Delsarte–Yudin and Cohn–Woo three-point bounds for 16 axes on ℝP² with the Coulomb repulsion 1/r

N = 16 undirected axes in ℝ³ act as classical particles. Two at an angle θ have the distance r = sin θ. The energy E sums 1/r over all 120 pairs, and E₀ is its minimum.

Bounds are rounded outwards (lower ones down, upper ones up). The percentages that pairs and triples leave or close come from the printed bounds.

With t = cos²θ, a pair has f(t) = 1/(1 − t)^(1/2). The zonal polynomials of ℝP² are P₁ = (3t − 1)/2, P₂ = (35t² − 30t + 3)/8, P₃ = (231t³ − 315t² + 105t − 5)/16, P₄ = (6435t⁴ − 12012t³ + 6930t² − 1260t + 35)/128, P₅ = (46189t⁵ − 109395t⁴ + 90090t³ − 30030t² + 3465t − 63)/256, … By the addition theorem, each structure factor S_k = 1 + (1/8) Σ_pairs P_k(t) is a sum of squares. For h = Σ c_k P_k,
E = 128 c₀ − 8 h(1) + Σ_pairs (f − h) + 8 Σ_(k≥1) c_k S_k,
so E₀ ≥ 128 c₀ − 8 h(1) if h ≤ f and c₁, c₂, … ≥ 0.

Where should h touch f? The uniform moments are ⟨t^j⟩ = 1/3, 1/5, 1/7, 1/9, 1/11, … If S₁ to S_m vanished, a particle's 15 partners would have Σ t^j = 16⟨t^j⟩ − 1 = 13/3, 11/5, 9/7, 7/9, 5/11, … up to j = m. Rule m, the Gauss or Radau quadrature for these sums, puts w partners at each root t of a polynomial. As f's derivatives are nonnegative, its Hermite interpolant there is an h ≤ f. Each has c_k ≥ 0, and proves E₀ ≥ 8 Σ w f. The last column is the rule's own 1 + Σ w P_(m+1)(t), which no real configuration can make negative. All entries are calculated from the unrounded t and w.
m | polynomial | t (w) | f(t) | lower bound | S_(m+1)
1 | 45t − 13 | 0.289 (15) | 1.186 | 142.30 | −4.1
2 | t(65t − 33) | 0 (6.46), 0.508 (8.54) | 1.000, 1.425 | 149.03 | −2.4
3 | 175t² − 120t + 9 | 3/35 (9.07), 3/5 (5.93) | 1.046, 1.581 | 150.876 | −0.47
4 | t(189t² − 140t + 15) | 0 (2.28), 0.130 (7.15), 0.611 (5.57) | 1.000, 1.072, 1.603 | 151.0055 | 3.5
At m = 5, 231t³ + 315t² − 315t + 25 has a root outside (0, 1). Rule 4 has S₆ = 1.7, S₇ = −1.7, S₈ = 2.0, S₉ = 0.22, S₁₀ = 2.9. Imposing S_k ≥ 0 up to k = 18 gives 151.0233.

For an explicit h of degree 4, round the nodes to 0, 0.1, 0.1, 0.6, 0.6 (doubled where h is tangent). Calculated unrounded and shown to 6 decimals, f's divided differences are
order 0: 1, 1.054093, 1.054093, 1.581139, 1.581139
order 1: 0.540926, 0.585607, 1.054093, 1.976424
order 2: 0.446814, 0.936971, 1.844662
order 3: 0.816928, 1.815382
order 4: 1.664089
h = 1 + 0.540926t + 0.446814t(t − 0.1) + 0.816928t(t − 0.1)² + 1.664089t(t − 0.1)²(t − 0.6)
= 1 + 0.494429t + 0.49976t² − 0.514344t³ + 1.664089t⁴
= 1.376183 + 1.04263 P₁ + 0.512492 P₂ + 0.179529 P₃ + 0.033101 P₄.
Here f − h = t(t − 0.1)²(t − 0.6)² f⁽⁵⁾(ξ)/120 ≥ 0, h(1) = 3.143935 and E₀ ≥ 150.999.

Could real particles follow rule 4? Call its shells A, B, C. The polynomials ℓ_a = Σ ℓ_ak P_k that are 1 on shell a and 0 on the others are 0.4089 + 0.9778 P₁ + 2.88 P₂, 0.0576 − 2.6284 P₁ − 3.6582 P₂, 0.5335 + 1.6506 P₁ + 0.7782 P₂. Sums of their products would be uniform averages, so a pair in shell c, at t, would carry 16 Σ ℓ_ak ℓ_bk P_k(t)/n_k − ℓ_a(1)δ_bc − ℓ_b(1)δ_ac triangles with the other sides a and b, where n_k = 1, 5, 9 counts harmonics. The table uses the unrounded t and ℓ, and takes each triangle on one of its sides.
ab on c | Gram determinant (best signs) | count
AA on A | 1 | −1.858
AB on A | 0.87 | 3.694
AC on A | 0.389 | −0.56
BB on A | 0.74 | −2.078
BC on A | 0.259 | 5.535
CC on A | −0.222 | 0.598
BB on B | 0.704 | 4.853
BC on B | 0.332 | 1.96
CC on B | 0.089 | 1.852
CC on C | 0.122 | 1.952
The count is negative for AA on A, AC on A and BB on A. The count is positive, although a negative determinant forbids the triangle, for CC on A.

For three distinct particles x, y, z let u = x·y, v = x·z, p = y·z − uv and q = (1 − u²)(1 − v²). The zonal polynomials of the azimuths about x become Q₀ = 1, Q₁ = p, Q₂ = 2p² − q, Q₃ = 4p³ − 3pq, Q₄ = 8p⁴ − 8p²q + q², Q₅ = 16p⁵ − 20p³q + 5pq², … Averaged over triples, for i, j of the parity of k, M_k[i, j] = 14⟨u^i v^j Q_k⟩ + ⟨u^(i+j) (1 − u²)^k⟩ is positive semidefinite, by the same addition theorem, and the Gram determinant requires q ≥ p². A semidefinite program adds this up to total degree D, and interval arithmetic verifies its bound.
D | moments | nearest shells t (w) with w > 0.06, uncertified | lower bound | seconds
16 | 63 | …, 0.05 (2.7), 0.09 (3.8), 0.21 (2.5), 0.6 (3.5), 0.63 (2) | 151.0310 | 2.2
20 | 107 | …, 0.05 (4.9), 0.16 (4.1), 0.4 (0.3), 0.58 (2.2), 0.63 (3.3) | 151.04741 | 4.4
24 | 168 | 0.04 (3.8), 0.11 (3.7), 0.2 (1.9), 0.56 (1.9), 0.63 (3.8) | 151.050134 | 100

The best of 1000 numerical descents has, numerically, the point group Ih, 2 kinds of site (10 + 6) and the Delaunay coordinations 5 (×6), 6 (×10). Its pairs lie at t = 0.035 (×30), 1/9 (×30), 1/5 (×15), 5/9 (×15), 0.631 (×30), where f = 1.018, 1.061, 1.118, 1.500, 1.647 (at the unrounded t). Its verified energy gives 151.050134 ≤ E₀ ≤ 151.050879. Random positions average 188.50, so the correlation energy (the amount that the upper bound saves) is 37.45. Pairs alone leave 0.074% of the correlation energy. Triples close 27.9% of that at D = 16, 87.4% at D = 20 and 97.3% at D = 24, leaving 0.0020%. About 100% of that remainder is lost in verifying the solver's answer.

At D = 20 the gain over pairs (uncertified) falls to 25% without M₁, 44% without M₂, 35% without M₃, 90% without M₄ and 84% without M₅. It stays above 95% without any one of q ≥ p² and M₀. These tests don't cover the other constraints. At D = 24, no pair's slack can exceed the gap, so interval bounds on it show that a ground state has every r ≥ 0.54.